Anticommutators of three-fermion operators for the Hubbard model on a graph of six sites and nine bonds

The number of electrons is free. H is the hopping below for each spin, plus U(n↑ − ½)(n↓ − ½) on each site. Enclose the lowest eigenvalue E₀ for
  (a) the hopping (−3c₁†c₂ − c₁†c₃ − c₂†c₃ − 3c₂†c₄ − 4c₃†c₄ − c₃†c₅ − c₃†c₆ − c₄†c₅ − c₄†c₆ + h.c.), with U = 24, 24, 24, 8, 24, 24 site by site
  (b) the hopping (−4c₁†c₂ − 2c₁†c₃ − 2c₂†c₃ − 2c₂†c₄ − 4c₃†c₄ − 4c₃†c₅ − 4c₃†c₆ − c₄†c₅ − c₄†c₆ + h.c.), with U = 8, 32, 8, 8, 8, 8 site by site
  (c) the hopping (−3c₁†c₂ − 3c₁†c₃ − c₂†c₃ − c₂†c₄ − c₃†c₄ − 3c₃†c₅ − 3c₃†c₆ − c₄†c₅ − c₄†c₆ + h.c.), with U = 8
  (d) the hopping (−3c₁†c₂ − 2c₁†c₃ − c₂†c₃ − 2c₂†c₄ − 3c₃†c₄ − 2c₃†c₅ − 2c₃†c₆ − 2c₄†c₅ − 2c₄†c₆ + h.c.), with U = 8, 16, 16, 8, 8, 8 site by site

Bounds are rounded outwards (lower ones down, upper ones up). Percentages come from the rounded numbers as printed.

(a) For the annihilator χ of one site and spin, let ζ = 2n − 1 for the opposite spin there. Let η be (U/8)ζχ plus each neighbour's annihilator times a share of that bond's hopping. Then η†η + ηη† is the number r², the sum of the squared coefficients. With A = rχ + η and B = rχ − η, A†A + BB† = 2r(r + K), where K is the site's shares of the bonds plus half its interaction. So K ≥ −r. Take
  at c₁, η = 3ζc₁ − (3/2)c₂ − (1/2)c₃, r² = 9 + 9/4 + 1/4 = 23/2
  at c₂, η = 3ζc₂ − (3/2)c₁ − (1/2)c₃ − 2c₄, r² = 9 + 9/4 + 1/4 + 4 = 31/2
  at c₃, η = 3ζc₃ − (1/2)c₁ − (1/2)c₂ − (5/2)c₄ − (1/2)c₅ − (1/2)c₆, r² = 9 + 1/4 + 1/4 + 25/4 + 1/4 + 1/4 = 65/4
  at c₄, η = ζc₄ − c₂ − (3/2)c₃ − (1/2)c₅ − (1/2)c₆, r² = 1 + 1 + 9/4 + 1/4 + 1/4 = 19/4
  at c₅, η = 3ζc₅ − (1/2)c₃ − (1/2)c₄, r² = 9 + 1/4 + 1/4 = 19/2
  at c₆, η = 3ζc₆ − (1/2)c₃ − (1/2)c₄, r² = 9 + 1/4 + 1/4 = 19/2
Each bond's two shares add up to its hopping, so H is the sum of the K over sites and spins, and E₀ ≥ −2(√46/2 + √62/2 + √65/2 + √19/2 + √38/2 + √38/2) = −√19 − 2√38 − √46 − √62 − √65 ≥ −39.4064.

For an upper bound, use a product of dimers, between which hopping has mean 0. A dimer with hopping t and repulsions U and U′ has the ground-state energy −√(4t² + (U + U′)²/16), and a lone electron has −U/4. Take the dimers 1–2 and 3–4, and one electron on each remaining site. Then E₀ ≤ −√(36 + 144) − √(64 + 64) − 6 − 6 = −12 − 8√2 − 6√5 ≤ −36.7301.

Hence −39.4064 ≤ E₀ ≤ −36.7301, a gap of 57% of the trial energy's depth below the level of separate atoms (at −32). Numerically (uncertified) E₀ ≈ −37.5157, so the lower bound has 71% of the slack.

(b) Take
  at c₁, η = ζc₁ − c₂ − (1/2)c₃, r² = 1 + 1 + 1/4 = 9/4
  at c₂, η = 4ζc₂ − 3c₁ − c₃ − (3/2)c₄, r² = 16 + 9 + 1 + 9/4 = 113/4
  at c₃, η = ζc₃ − (3/2)c₁ − c₂ − 3c₄ − (7/2)c₅ − (7/2)c₆, r² = 1 + 9/4 + 1 + 9 + 49/4 + 49/4 = 151/4
  at c₄, η = ζc₄ − (1/2)c₂ − c₃ − (1/2)c₅ − (1/2)c₆, r² = 1 + 1/4 + 1 + 1/4 + 1/4 = 11/4
  at c₅, η = ζc₅ − (1/2)c₃ − (1/2)c₄, r² = 1 + 1/4 + 1/4 = 3/2
  at c₆, η = ζc₆ − (1/2)c₃ − (1/2)c₄, r² = 1 + 1/4 + 1/4 = 3/2
So E₀ ≥ −2(3/2 + √113/2 + √151/2 + √11/2 + √6/2 + √6/2) = −3 − 2√6 − √11 − √113 − √151 ≥ −34.1340.

Take the dimers 1–2, 3–6 and 4–5. Then E₀ ≤ −√(64 + 100) − √(64 + 16) − √(4 + 16) = −6√5 − 2√41 ≤ −26.2226.

Hence −34.1340 ≤ E₀ ≤ −26.2226, a gap of 96% of the trial energy's depth below the level of separate atoms (at −18). Numerically E₀ ≈ −30.8534, so the upper bound has 59% of the slack.

(c) Take
  at c₁, η = ζc₁ − (3/2)c₂ − c₃, r² = 1 + 9/4 + 1 = 17/4
  at c₂, η = ζc₂ − (3/2)c₁ − (1/2)c₃ − (1/2)c₄, r² = 1 + 9/4 + 1/4 + 1/4 = 15/4
  at c₃, η = ζc₃ − 2c₁ − (1/2)c₂ − c₄ − 2c₅ − 2c₆, r² = 1 + 4 + 1/4 + 1 + 4 + 4 = 57/4
  at c₄, η = ζc₄ − (1/2)c₂ − (1/2)c₅ − (1/2)c₆, r² = 1 + 1/4 + 1/4 + 1/4 = 7/4
  at c₅, η = ζc₅ − c₃ − (1/2)c₄, r² = 1 + 1 + 1/4 = 9/4
  at c₆, η = ζc₆ − c₃ − (1/2)c₄, r² = 1 + 1 + 1/4 = 9/4
So E₀ ≥ −2(√17/2 + √15/2 + √57/2 + √7/2 + 3/2 + 3/2) = −6 − √7 − √15 − √17 − √57 ≥ −24.1917.

Take the dimers 1–2, 3–6 and 4–5. Then E₀ ≤ −√(36 + 16) − √(36 + 16) − √(4 + 16) = −2√5 − 4√13 ≤ −18.8943.

Hence −24.1917 ≤ E₀ ≤ −18.8943, a gap of 77% of the trial energy's depth below the level of separate atoms (at −12). Numerically E₀ ≈ −21.5681, so the upper bound has 50% of the slack.

(d) Take
  at c₁, η = ζc₁ − c₂ − (1/2)c₃, r² = 1 + 1 + 1/4 = 9/4
  at c₂, η = 2ζc₂ − 2c₁ − (1/2)c₃ − c₄, r² = 4 + 4 + 1/4 + 1 = 37/4
  at c₃, η = 2ζc₃ − (3/2)c₁ − (1/2)c₂ − 2c₄ − (3/2)c₅ − (3/2)c₆, r² = 4 + 9/4 + 1/4 + 4 + 9/4 + 9/4 = 15
  at c₄, η = ζc₄ − c₂ − c₃ − (3/2)c₅ − (3/2)c₆, r² = 1 + 1 + 1 + 9/4 + 9/4 = 15/2
  at c₅, η = ζc₅ − (1/2)c₃ − (1/2)c₄, r² = 1 + 1/4 + 1/4 = 3/2
  at c₆, η = ζc₆ − (1/2)c₃ − (1/2)c₄, r² = 1 + 1/4 + 1/4 = 3/2
So E₀ ≥ −2(3/2 + √37/2 + √15 + √30/2 + √6/2 + √6/2) = −3 − 2√6 − 2√15 − √30 − √37 ≥ −27.2050.

Take the dimers 1–2, 3–6 and 4–5. Then E₀ ≤ −√(36 + 36) − √(16 + 36) − √(16 + 16) = −10√2 − 2√13 ≤ −21.3532.

Hence −27.2050 ≤ E₀ ≤ −21.3532, a gap of 109% of the trial energy's depth below the level of separate atoms (at −16). Numerically E₀ ≈ −23.3940, so the lower bound has 65% of the slack.